Bottom of the lowest band, from local energies, in a tetragonal lattice with space group P4/mnc

A particle in the infinite continuum has H = −∇² + V, where

V = −3 C₁ + 2.5 C₂
C₁ = cos x cos z + cos y cos z
C₂ = sin 2x sin y − sin x sin 2y

The coordinates are the phases bᵢ·r of the cell's reciprocal basis, so ∇² = ∂x² + ∂y² + 1.5∂z², with energies in units of ħ²b₁²/2m. Reciprocal vectors G = (h, j, l) have integer entries, and |G|² = h² + j² + 1.5l². Bound the least energy E₀, which is measured from V's mean.

Bounds are rounded outwards (lower ones down, upper ones up). Percentages come from the printed numbers.

Term by term V ≥ −(3×2 + 2.5×2) = −11, and subdividing the cell proves V ≥ v = −6.01. To improve on E₀ ≥ −6.01, write H = (∇ + ∇S)†·(∇ + ∇S) + ε, with S real and periodic. Here ε = V + ∇²S − |∇S|² is the local energy of exp(−S). The first term is nonnegative and annihilates exp(−S), so min ε ≤ E₀ ≤ max ε (Barta).

Build S from C₁ and C₂. Each symmetrized wave C below has −∇²C = tC, so its coefficient in ∇Cᵢ·∇Cⱼ is that in CᵢCⱼ times (tᵢ + tⱼ − t)/2.

wave | t | size at most
C₁ | 2.5 | 2
C₂ | 5 | 2
C₃ = cos x cos y | 2 | 1
C₄ = cos 2x + cos 2y | 4 | 2
C₅ = cos 2z | 6 | 1
C₆ = cos x cos y cos 2z | 8 | 1
C₇ = cos 3x cos y + cos x cos 3y | 10 | 2
C₈ = cos 2x cos 2z + cos 2y cos 2z | 10 | 2
C₉ = sin 3x sin y cos z − sin x sin 3y cos z | 11.5 | 2
C₁₀ = cos 4x + cos 4y | 16 | 2
C₁₁ = cos 3x cos 3y | 18 | 1
C₁₂ = cos 4x cos 2y + cos 2x cos 4y | 20 | 2

C₁² = 1/2 + C₃ + (1/4) C₄ + (1/2) C₅ + C₆ + (1/4) C₈, so |∇C₁|² = 5/4 + (3/2) C₃ + (1/8) C₄ − (1/4) C₅ − (3/2) C₆ − (5/8) C₈
C₁C₂ = (1/2) C₉, so ∇C₁·∇C₂ = −C₉
C₂² = 1/2 − (1/2) C₃ − (1/4) C₄ + (1/2) C₇ − (1/4) C₁₀ − (1/2) C₁₁ + (1/4) C₁₂, so |∇C₂|² = 5/2 − 2 C₃ − (3/4) C₄ + (3/4) C₁₀ + 2 C₁₁ − (5/4) C₁₂

For S = s₁C₁ + s₂C₂, ε has mean −1.25 s₁² − 2.5 s₂², and its terms include C₁ times −3 − 2.5 s₁ and C₂ times 2.5 − 5 s₂.

The coefficients −1.2 and 0.5 would make ∇²S cancel V. Tuned for a term-by-term estimate, S = −0.45 C₁ + 0.39 C₂ gives
ε = −0.633375 − 1.875 C₁ + 0.55 C₂ + 0.00045 C₃ + 0.0887625 C₄ + 0.050625 C₅ + 0.30375 C₆ + 0.1265625 C₈ − 0.351 C₉ − 0.114075 C₁₀ − 0.3042 C₁₁ + 0.190125 C₁₂.
The waves add up to at most 7.251 in size, so E₀ ≥ −7.89, which is no better than v.

Tuned for the true minimum, S = −0.6 C₁ + 0.29 C₂ gives
ε = −0.66025 − 1.5 C₁ + 1.05 C₂ − 0.3718 C₃ + 0.018075 C₄ + 0.09 C₅ + 0.54 C₆ + 0.225 C₈ − 0.348 C₉ − 0.063075 C₁₀ − 0.1682 C₁₁ + 0.105125 C₁₂.
At (0, 0, 0), ε ≈ −3.00, and subdivision proves −3.21 ≤ ε ≤ 3.1 everywhere.

Since min ε is concave in S, it can be maximized numerically, and then proved by subdivision. The listed waves join S in order of their terms' sizes in the last ε above. The shortfall is measured from the upper end of −2.0825 ≤ E₀ ≤ −2.0824, which Ritz's method and a Schur complement give in 616 fully symmetric functions (the ground state is positive, so it has that symmetry).

waves in S | rounded coefficients of C₁, C₂ | E₀ ≥ | relative shortfall | time
C₁ and C₂ | −0.60, 0.29 | −3.21 | 54% | 76 ms
+ C₆, C₉ | −0.75, 0.32 | −2.88 | 38% | 0.3 s
+ C₃, C₈, C₁₂ | −0.79, 0.33 | −2.38 | 14% | 0.6 s
+ C₄, C₅, C₇, C₁₀, C₁₁ | −0.79, 0.35 | −2.31 | 11% | 0.8 s
+ 12 more from the previous row's ε | −0.92, 0.36 | −2.173 | 4.4% | 1.2 s
+ 24 more from the previous row's ε | −0.99, 0.39 | −2.119 | 1.8% | 3.2 s

Add one wave to C₁ and C₂ and optimize again, for six of the ten others. C₃ with a rounded coefficient of −0.28 gives E₀ ≥ −2.65 (removing 50% of the shortfall), C₆ with 0.080 gives −2.88 (29%), C₈ with 0.036 gives −2.91 (27%), C₁₁ with −0.015 gives −3.00 (19%) and C₁₂ with −0.0079 gives −2.99 (20%). C₉ removes little or nothing.

Second-order perturbation theory gives −3²×(1/2)/2.5 − 2.5²×(1/2)/5 ≈ −2.425, which is provably too low, by about 16% of |E₀|.